Casimir bounds for Ni₁₀Cr₃ as a 13-site fragment of the kagome lattice

Sites 1, 2, 3, 4, 8…13 are Ni²⁺ (s = 1); sites 5, 6, 7 are Cr³⁺ (s = 3/2). H = Σ J Sᵢ·Sⱼ over 18 bonds (model values, cm⁻¹):
J = 8 on 1–2, 1–5, 2–6, 3–4, 3–6, 4–7, 5–8, 6–9, 6–10, 7–11, 8–9, 8–12, 9–10, 9–12, 10–11, 10–13, 11–13
J = −8 on 2–3
Bound E₀, the lowest of its 3,779,136 energies, by splitting H into solvable pieces.

Bounds are rounded outwards (lower ones down, upper ones up). Gaps, the slack and its shares come from the printed numbers.

If H is a sum of pieces, E₀ is at least the sum of their lowest eigenvalues. S(A) sums the spins on the sites A, so S(A)² = Σ s(s+1) + 2Σ Sᵢ·Sⱼ. Two such spins of sizes a and b, coupled to c (written a ⊗ b → c), have S(A)·S(B) = [c(c+1) − a(a+1) − b(b+1)]/2. Images are under (1 4)(2 3)(5 7)(8 11)(9 10)(12 13).

Minimizing each bond, E₀ ≥ −9×8×1×(1 + 1) − 8×8×1×(3/2 + 1) − 8×1×1 = −312. That would need S₉·S(6,8,10,12) = −2.5 − 3×2 = −8.5, below its minimum −5.5.

A star is a site with some of its neighbours. A linear program shares the couplings among stars:
  4 S₆·S(2,3,9,10) ≥ −4×(3/2)×(4 + 1) = −30
  4 S₉·S(6,8,10,12) ≥ −4×1×(9/2 + 1) = −22; likewise S₁₀·S(6,9,11,13)
  4 S₈·S(5,9,12) ≥ −4×1×(7/2 + 1) = −18; likewise S₁₁·S(7,10,13)
  4 S₁·S(2,5) ≥ −4×1×(5/2 + 1) = −14; likewise S₄·S(3,7)
  4 S₂·S(1,6) ≥ −4×1×(5/2 + 1) = −14; likewise S₃·S(4,6)
  4 S₅·S(1,8) ≥ −4×(3/2)×(2 + 1) = −18; likewise S₇·S(4,11)
  4 S₁₂·S(8,9) ≥ −4×1×(2 + 1) = −12; likewise S₁₃·S(10,11)
  −8 S₂·S₃ ≥ −8×1×1 = −8
Pairs in several pieces get their full J: 2×4 = 8 on 1–2, 1–5, 2–6, 5–8, 6–9, 8–9, 8–12, 9–10, 9–12 (and pairs equivalent by symmetry). So E₀ ≥ −30 − 2×22 − 2×18 − 2×14 − 2×14 − 2×18 − 2×12 − 8 = −234. No weights do better: ⟨Sᵢ·Sⱼ⟩ = −1.25 on 1–2, 3–4, 8–12, 9–10, 11–13; −2.25 on 1–5, 2–6, 3–6, 4–7, 5–8, 7–11; 1 on 2–3; −1.5 on 6–9, 6–10; −1 on 8–9, 10–11; −1.75 on 9–12, 10–13 obeys all such inequalities at this energy. But it makes S(8,9,12)² = 6 + 2×(−1 − 1.25 − 1.75) = −2, below its minimum 0.

Adding triangles:
  8 S₂·S(1,6) ≥ −8×1×(5/2 + 1) = −28; likewise S₃·S(4,6)
  8 S₅·S(1,8) ≥ −8×(3/2)×(2 + 1) = −36; likewise S₇·S(4,11)
  4 S(6,9,10)² ≥ 4×(1/2)×(3/2) = 3
  4 S(8,9,12)² ≥ 0; likewise S(10,11,13)²
  −8 S₂·S₃ ≥ −8×1×1 = −8
Subtract the squares' s(s+1) terms, 32×2 + 4×3.75 = 79. So E₀ ≥ −2×28 − 2×36 + 3 − 8 − 79 = −212.

S(A)², S(B)² and S(A)·S(B) commute, so mixed pieces are solvable too, bonded or not:
  (123/20) S₆·S(2,3,9,10) + (47/40) S(2,3,9,10)² is least at 3/2 ⊗ 3 → 3/2: (123/20)×(−6) + (47/40)×12 = −114/5
  −(47/20) S(9,10)·S(2,3,6) + (29/40) S(9,10)² + (37/40) S(2,3,6)² is least at 2 ⊗ 5/2 → 9/2: −(47/20)×5 + (29/40)×6 + (37/40)×(35/4) = 111/160
  −(3/10) S₅·S(8,9,12) + (11/40) S(8,9,12)² is least at 3/2 ⊗ 0 → 3/2: −(3/10)×0 + (11/40)×0 = 0 [2 images]
  −(33/20) S(5,8)·S(9,12) + (3/4) S(5,8)² + (9/20) S(9,12)² is least at 3/2 ⊗ 2 → 7/2: −(33/20)×3 + (3/4)×(15/4) + (9/20)×6 = 9/16 [2 images]
  (34/5) S₈·S(5,9,12) + (39/40) S(5,9,12)² is least at 1 ⊗ 5/2 → 3/2: (34/5)×(−7/2) + (39/40)×(35/4) = −2443/160 [2 images]
  8 S₁·S(2,5) ≥ −8×1×(5/2 + 1) = −28; likewise S₄·S(3,7)
  (21/10) S(6,9,10)² ≥ (21/10)×(1/2)×(3/2) = 63/40
  (23/10) S₈·S(9,12) + (23/10) S(9,12)² is least at 1 ⊗ 1 → 0: (23/10)×(−2) + (23/10)×2 = 0 [2 images]
  −(61/5) S₂·S₃ ≥ −(61/5)×1×1 = −61/5
Pairs in several pieces get their full J: 47/20 + 37/20 − 61/5 = −8 on 2–3; 123/20 + 37/20 = 8 on 2–6; 47/20 − 47/20 = 0 on 2–9, 2–10; 34/5 + 3/2 − 3/10 = 8 on 5–8; 39/20 − 3/10 − 33/20 = 0 on 5–9, 5–12; 123/20 + 21/5 − 47/20 = 8 on 6–9; 34/5 + 23/10 + 11/20 − 33/20 = 8 on 8–9, 8–12; 21/5 + 47/20 + 29/20 = 8 on 9–10; 23/5 + 39/20 + 9/10 + 11/20 = 8 on 9–12 (and pairs equivalent by symmetry). Subtract the squares' s(s+1) terms, (259/40)×(15/4) + (121/4)×2 = 2713/32. So E₀ ≥ −114/5 + 111/160 + 2×9/16 − 2×2443/160 − 2×28 + 63/40 − 61/5 − 2713/32 = −8117/40.

Any state's mean energy bounds E₀ from above. A collinear state with 2, 3, 5, 7, 9, 10 down frustrates 8–12, 9–10, 11–13 and gives −8×12 − 7×8 + 3×8 = −128. In a coupled state Sᵢ acts as gᵢS(A) (projection theorem), with g = 1 at first. Joining A to B adds the energy K times the product S(A)·S(B), where K = Σ J gᵢgⱼ over the bonds between them:
  Align S(1,8) to 2: g = 1/2.
  Align S(4,11) to 2: g = 1/2.
  Align S(6,12) to 5/2: g = 2/5 for s = 1 and 3/5 for s = 3/2.
  S(1,8) with S₅, 2 ⊗ 3/2 → 1/2: product (0.75 − 6 − 3.75)/2 = −4.5, K = 2×8×(1/2) = 8, energy −36; g scales by (6 − 4.5)/0.75 = 2 and −1.
  S(1,5,8) with S(6,12), 1/2 ⊗ 5/2 → 3: product (12 − 0.75 − 8.75)/2 = 1.25, K = 8×(2/5) = 3.2, energy 4; g scales by (0.75 + 1.25)/12 = 1/6 and 5/6.
  S(1,5,6,8,12) with S₉, 3 ⊗ 1 → 2: product (6 − 12 − 2)/2 = −4, K = 8×(1/2) + 8×(1/6) + 8×(1/3) = 8, energy −32; g scales by (12 − 4)/6 = 4/3 and −1/3.
  S(4,11) with S₇, 2 ⊗ 3/2 → 1/2: product (0.75 − 6 − 3.75)/2 = −4.5, K = 2×8×(1/2) = 8, energy −36; g scales by (6 − 4.5)/0.75 = 2 and −1.
  S(1,5,6,8,9,12) with S(4,7,11), 2 ⊗ 1/2 → 5/2: product (8.75 − 6 − 0.75)/2 = 1, K = 0, energy 0; g scales by (6 + 1)/8.75 = 4/5 and 1/5.
  S(1,4…9,11,12) with S₂, 5/2 ⊗ 1 → 3/2: product (3.75 − 8.75 − 2)/2 = −3.5, K = 8×(8/45) + 8×(8/15) = 256/45, energy −896/45; g scales by (8.75 − 3.5)/3.75 = 7/5 and −2/5.
  S(1,2,4…9,11,12) with S₃, 3/2 ⊗ 1 → 1/2: product (0.75 − 3.75 − 2)/2 = −2.5, K = −8×(−2/5) + 8×(7/25) + 8×(56/75) = 856/75, energy −428/15; g scales by (3.75 − 2.5)/0.75 = 5/3 and −2/3.
  S(1…9,11,12) with S₁₃, 1/2 ⊗ 1 → 3/2: product (3.75 − 0.75 − 2)/2 = 0.5, K = 8×(7/15) = 56/15, energy 28/15; g scales by (0.75 + 0.5)/3.75 = 1/3 and 2/3.
  S(1…9,11,12,13) with S₁₀, 3/2 ⊗ 1 → 1/2: product (0.75 − 3.75 − 2)/2 = −2.5, K = 8×(56/135) + 8×(−28/135) + 8×(7/45) + 8×(2/3) = 1112/135, energy −556/27.
So E₀ ≤ −2×36 + 4 − 32 − 896/45 − 428/15 + 28/15 − 556/27 < −167.17, with S = 1/2.

method | certified E₀ | relative gap to −180.56
18 bonds | ≥ −312.00 | 73%
+ 55 stars | ≥ −234.00 | 30%
+ 4 triangles | ≥ −212.00 | 17%
14 pieces as above | ≥ −202.93 | 12%
best mixed pieces found on pairs, ≤ 6 connected sites, stars or bicliques (0.5 s) | ≥ −201.61 | 12%
SDP, ⟨O†O⟩ ≥ 0 for O linear in the spins (42 moments, <0.1 s) | ≥ −258.29 | 43%
SDP, O quadratic (1611 moments, 3 s) | ≥ −185.27 | 2.6%
collinear | ≤ −128.00 | 29%
coupled | ≤ −167.17 | 7.4%
matrix-product state (80 multiplets kept, S = 3/2, 2 s) | ≤ −180.56 | 0

Uncertified ⟨Sᵢ·Sⱼ⟩, averaged over images, in the matrix-product state (coupled state in brackets): −1.18 (−0.66) on 1–2, −2.10 (−2.25) on 1–5, 0.94 (1.00) on 2–3, −1.90 (−1.87) on 2–6, −2.01 (−2.25) on 5–8, −1.31 (−1.52) on 6–9, −0.58 (−0.53) on 8–9, −0.76 (0.37) on 8–12, −0.01 (0.52) on 9–10, −0.97 (−1.50) on 9–12. The last split's slack, −180.56 + 202.925 = 22.365, divides among its pieces by how far their means in that state (from unrounded correlations) exceed their minima:
piece | mean | minimum | share with images
−2.35 S(9,10)·S(2,3,6) + 0.725 S(9,10)² + 0.925 S(2,3,6)² | 4.9 | 111/160 | 19%
2.1 S(6,9,10)² | 5.2 | 1.575 | 16%
8 S₁·S(2,5) | −26.2 | −28 | 16%
−1.65 S(5,8)·S(9,12) + 0.75 S(5,8)² + 0.45 S(9,12)² | 2.3 | 0.5625 | 16%
2.3 S₈·S(9,12) + 2.3 S(9,12)² | 1.65 | 0 | 15%
6.8 S₈·S(5,9,12) + 0.975 S(5,9,12)² | −14.62 | −2443/160 | 6%
−0.3 S₅·S(8,9,12) + 0.275 S(8,9,12)² | 0.59 | 0 | 5%
6.15 S₆·S(2,3,9,10) + 1.175 S(2,3,9,10)² | −21.89 | −22.8 | 4%
−12.2 S₂·S₃ | −11.44 | −12.2 | 3%